Choosing moments to bound the energy of a seven-site cluster with seven bonds in the Hubbard model

The seven sites have one orbital each, and the seven bonds are 1–2–3–4, 5–6, 2–7, 3–5 and 3–6. The Hamiltonian is H = −t Σ hᵢⱼ + U Σ nᵢ↑nᵢ↓, where hᵢⱼ = Σσ (c†ᵢσ cⱼσ + h.c.) hops along a bond. Here t = 1 and U = 8, so energies are in units of t.

E₀ is the lowest energy of this finite lattice model with six electrons. Which of 11 families of constraints raise a lower bound on it most cheaply?

Bounds are rounded outwards (lower ones down, upper ones up). Unless stated otherwise, gaps and percentages come from the printed numbers.

The one-electron levels are −2.431, −1.327, −0.301, 0, 1 (twice) and 2.059, so six free electrons close a shell below a gap of 0.301, at a total of −8.12. With the interaction, the best determinant found, with Sᶻ = 1, gives E₀ ≤ −2.9826, and a Lanczos vector of spin 1 over 1225 determinants gives E₀ ≤ −4.0418. Their difference, 1.0592, serves as the correlation energy.

A ground state makes the matrix ⟨A†B⟩ positive semidefinite for A, B in any list of operators, and has ⟨A†(Σnᵢ − 6)⟩ = 0, so the least ⟨H⟩ under these conditions is a lower bound. The first list has 1, cᵢσ, nᵢ, nᵢ↑nᵢ↓, cᵢ↑cᵢ↓, the spins Sᵢ and their adjoints. Averaging over spin rotations and the four permutations of the sites that preserve H leaves 92 unknown moments, and the bound is −7.9576. No state has the optimal moments found. They make site 2 empty, single and double with probabilities p₀ = 0.000, p₁ = 1.000 and p₂ = 0.000, for which Cauchy–Schwarz limits √(⟨h₁₂⟩² + ⟨h₂₃⟩² + ⟨h₂₇⟩²) to √(8p₁)(√p₀ + √p₂) = 0.00, yet they have √(1.315² + 0.689² + 1.315²) = 1.98.

At site 2 the equations of motion are
  [c₂↑, H] = −c₁↑ − c₃↑ − c₇↑ + 8n₂↓c₂↑,
  [n₂↓c₂↑, H] = 8n₂↓c₂↑ − (n₂↓c₁↑ − S⁻₂c₁↓ + c†₁↓c₂↑c₂↓) − (n₂↓c₃↑ − S⁻₂c₃↓ + c†₃↓c₂↑c₂↓) − (n₂↓c₇↑ − S⁻₂c₇↓ + c†₇↓c₂↑c₂↓).
They suggest some of these 11 candidates, each taken together with adjoints, spin-rotated images and i ↔ j:
- Hubbard operators: nᵢ↓cᵢ↑ on the 7 sites
- hops: Σσ c†ᵢσ cⱼσ on the 7 bonds
- spin-flip hops: c†ᵢ↑cⱼ↓ on the 7 bonds
- spin-dressed electrons: Sᶻᵢcⱼ↑ + S⁻ᵢcⱼ↓ on the 7 bonds
- charge-dressed electrons: nᵢcⱼ↑ on the 7 bonds
- pair-dressed holes: c†ⱼ↓cᵢ↑cᵢ↓ on the 7 bonds
- spin-3/2 operators: S⁺ᵢcⱼ↓ on the 7 bonds
- exchange operators: Sᵢ·Sⱼ on the 7 bonds
- distant spin dressings: Sᶻᵢcₖ↑ + S⁻ᵢcₖ↓ on the 8 pairs i, k two bonds apart
- distant charge dressings: nᵢcₖ↑ on the 8 pairs i, k two bonds apart
- four-site density matrices: ρ ⪰ 0 on the 11 connected sets of four

Each round tries every candidate left. The table gives the share of the remaining gap that it closes, and in brackets the moments that it adds. Of those that close at least 2% and a third of the round's largest share, the best per added moment is kept. A row ends when its family is kept, and too large means over 3500 moments. We stop after six rounds. Figures for sets whose bounds aren't printed use unrounded values.

candidate | round 1 | round 2 | round 3 | round 4 | round 5 | round 6
Hubbard operators | 80% (34)
hops | 43% (66) | 0% (57) | 3% (53) | 5% (53) | 0.1% (37) | 0.5% (30)
spin-flip hops | 4% (48) | 0% (39) | 6% (28) | <0.1% (28) | 0% (21) | 0% (14)
spin-dressed electrons | 0% (81) | 68% (96)
charge-dressed electrons | 38% (80) | 35% (95) | 27% (125) | 28% (125)
pair-dressed holes | 53% (71) | 11% (94) | 13% (124) | 13% (124) | 39% (154)
spin-3/2 operators | 0% (66) | 0% (56) | 18% (14)
exchange operators | 0% (46) | 0% (46) | 0.5% (44) | 0.1% (44) | 0.1% (35) | 0.1% (35)
distant spin dressings | 0% (91) | 38% (102) | 35% (153) | 26% (145) | 31% (177) | 41% (211)
distant charge dressings | 0.4% (88) | 12% (99) | 5% (168) | 4% (168) | 14% (164) | 15% (207)
four-site density matrices | too large | too large | too large | too large | too large | too large

round | added | moments | largest block | seconds for the kept set | E₀ ≥ | gap/correlation energy
1 | Hubbard operators | 126 | 10 | 0.05 | −4.8337 | 75%
2 | spin-dressed electrons | 222 | 19 | 0.09 | −4.2964 | 24%
3 | spin-3/2 operators | 236 | 19 | 0.1 | −4.2517 | 20%
4 | charge-dressed electrons | 361 | 28 | 0.2 | −4.1921 | 14%
5 | pair-dressed holes | 515 | 37 | 0.4 | −4.1342 | 8.7%
6 | distant spin dressings | 726 | 46 | 0.7 | −4.0963 | 5.1%

The spin-dressed electrons work together with the Hubbard operators: they raise the bound by under 0.001 in round 1, but by 0.5373 in round 2. Once the Hubbard operators are in, the gain from pair-dressed holes falls from 2.070 to 0.090. Leaving one family out of the final set multiplies its gap by 7.7 (Hubbard operators), 4.6 (spin-dressed electrons), 1.00 (spin-3/2 operators), 2.4 (charge-dressed electrons), 1.91 (pair-dressed holes) and 1.70 (distant spin dressings).

Here are some uncertified moments of the optima found, beside the symmetry-averaged trial state's. Spin correlations are left out where the energy needn't fix them yet.

moment | round 1 | round 2 | round 6 | trial state
⟨n₁⟩ | 0.948 | 0.948 | 0.962 | 0.974
⟨n₂⟩ | 0.806 | 0.874 | 0.903 | 0.916
⟨n₃⟩ | 0.780 | 0.728 | 0.693 | 0.677
⟨n₄⟩ | 0.945 | 0.921 | 0.918 | 0.921
⟨n₅⟩ | 0.786 | 0.791 | 0.781 | 0.769
⟨n₁↑n₁↓⟩ | 0.013 | 0.015 | 0.016 | 0.017
⟨n₂↑n₂↓⟩ | 0.027 | 0.037 | 0.040 | 0.042
⟨n₃↑n₃↓⟩ | 0.035 | 0.034 | 0.034 | 0.033
⟨n₄↑n₄↓⟩ | 0.010 | 0.008 | 0.006 | 0.005
⟨n₅↑n₅↓⟩ | 0.024 | 0.025 | 0.025 | 0.025
⟨h₁₂⟩ | 0.879 | 0.769 | 0.690 | 0.677
⟨h₂₃⟩ | 0.711 | 0.681 | 0.658 | 0.598
⟨h₃₄⟩ | 0.831 | 0.642 | 0.573 | 0.539
⟨h₃₅⟩ | 0.771 | 0.831 | 0.871 | 0.901
⟨h₅₆⟩ | 1.157 | 1.048 | 1.049 | 1.061
⟨S₁·S₂⟩ | – | −0.378 | −0.361 | −0.384
⟨S₂·S₃⟩ | – | −0.105 | −0.077 | −0.065
⟨S₃·S₄⟩ | – | −0.146 | −0.098 | −0.070
⟨S₃·S₅⟩ | – | −0.143 | −0.144 | −0.151

The mean occupations per one-electron orbital, each rounded on its own, are:

level | round 1 | round 2 | round 6 | trial state
−2.431 | 1.773 | 1.705 | 1.698 | 1.693
−1.327 | 1.512 | 1.519 | 1.504 | 1.502
−0.301 | 1.109 | 1.067 | 0.999 | 0.972
0.000 | 0.956 | 0.957 | 0.989 | 1.000
1.000 | 0.325 | 0.300 | 0.304 | 0.317
2.059 | 0.001 | 0.151 | 0.201 | 0.201

With the multipliers checked in interval arithmetic, the families kept give −4.0963 ≤ E₀ ≤ −4.0418. For other values of U, here is the bracket with the first list and Hubbard operators, and the share of it that one more family closes. Families that would need 1800 moments or more in the original model are left out.

U | −8 | −2 | 1 | 2 | 4 | 16
E₀ ≤ | −26.260 | −11.572 | −6.863 | −6.110 | −5.074 | −3.306
E₀ ≥ | −26.829 | −11.829 | −7.147 | −6.544 | −5.707 | −4.153
hops | 0.4% | 0% | 0% | 0% | 0% | 0%
spin-flip hops | 0% | 0% | 0% | 0% | 0% | 0%
spin-dressed electrons | 15% | 40% | 66% | 68% | 67% | 68%
charge-dressed electrons | 35% | 49% | 23% | 23% | 26% | 47%
pair-dressed holes | 29% | 33% | 13% | 12% | 12% | 6%
spin-3/2 operators | 0% | 0% | 0% | 0% | 0% | 0%
exchange operators | 0% | 0% | 0% | 0% | 0% | 0%
distant spin dressings | 3% | 31% | 53% | 54% | 43% | 34%
distant charge dressings | 6% | 25% | 18% | 15% | 12% | 10%